How low can the energy of C₂₄H₁₂ go?

156 nonrelativistic electrons move in the continuum among 36 fixed point nuclei: 24 of charge 6 and twelve of charge 1. All Coulomb terms are included. E is the infimum of the ground-state energy, in hartrees, over all positions of the nuclei. Bound it by hand.

Final and intermediate bounds are rounded outwards (lower ones down, upper ones up), with the constant K rounded down. Gaps come from the printed bounds.

1. The united atom. Drop every repulsion, and give a nucleus of charge Z the share Z/156 of the kinetic energy. The Hamiltonian becomes an average of bare atoms of charge 156, whose shells fill as 2, 8, 18, 32, 50, 46:
E ≥ −12168·(2 + 8/4 + 18/9 + 32/16 + 50/25 + 46/36) = −137228.

2. The nearest nucleus. The potential is linear in each nuclear charge, so at worst each is 0 or 6. By Baxter's inequality the whole potential energy is at least −Σ 13/dᵢ, where dᵢ is electron i's distance from the nearest nucleus. The kinetic energy at density ρ is at least K∫ρ^(5/3) (Lieb–Thirring), with K = 2.23 (Frank, Hundertmark, Jex and Nam), and Kρ^(5/3) − Wρ ≥ −cW₊^(5/2) with c = 0.4(0.6/K)^(3/2). Here c ≤ 0.0559. For W = 13/d − 13/0.4, ∫W₊^(5/2) ≤ 36·(5π²/4)·13^(5/2)·√0.4 ≤ 171200, so
E ≥ −0.0559·171200 − 156·13/0.4 ≥ −14641.

3. Teller's theorem. By Lieb and Oxford, Σ 1/rᵢⱼ averages at least the Hartree energy D less 1.68∫ρ^(4/3). Since 1.68ρ^(4/3) ≤ 0.33ρ^(5/3) + 0.84²ρ/0.33, that costs 0.84²·156/0.33 ≤ 333.6 and leaves K = 1.9, with c ≤ 0.0710. What remains is a Thomas–Fermi functional, in which atoms never bind, so each nucleus can be treated alone. The tangent to D at a cloud that screens Z/r to W = Z/(r(1 + ar)²) costs 0.4Z²a, and ∫W^(5/2) = (35π²/32)Z^(5/2)/√a.
C, with a = 1.8: 0.4·6²·1.8 + 0.0710·(35π²/32)·6^(5/2)/√1.8 ≤ 76.30
H, with a = 0.97: 0.4·1²·0.97 + 0.0710·(35π²/32)·1^(5/2)/√0.97 ≤ 1.167
So E ≥ −24·76.30 − 12·1.167 − 333.6 ≥ −2179.

4. Separate atoms as the trial state. For this bound, take the filling 1s² 2p⁴, which needn't be the atom's own. Average over determinants and drop exchange. By Newton's theorem each pair repels by at most ⟨1/r⟩ of its later member, so each subshell sees a point charge Z* and can be hydrogenic. Within a nodeless one there is a further factor 1 − C(4n, 2n)/16ⁿ, at most 5/8 for 1s and 0.73 for 2p.
C 1s²: Z* = 6 − 5/16 = 5.6875, energy −2·5.6875²/2 ≤ −32.34
C 2p⁴: Z* = 6 − 2 − 1.5·0.73 = 2.905, energy −4·2.905²/8 ≤ −4.21
A hydrogen atom has −1/2.
Adding the atoms, E ≤ −24·36.55 − 12·1/2 ≤ −883.

Result: −2179 ≤ E ≤ −883. Relative to the trial state's total binding, 883, the gaps are 15441% (united atom), 1558% (Baxter and Lieb–Thirring) and 147% (Teller).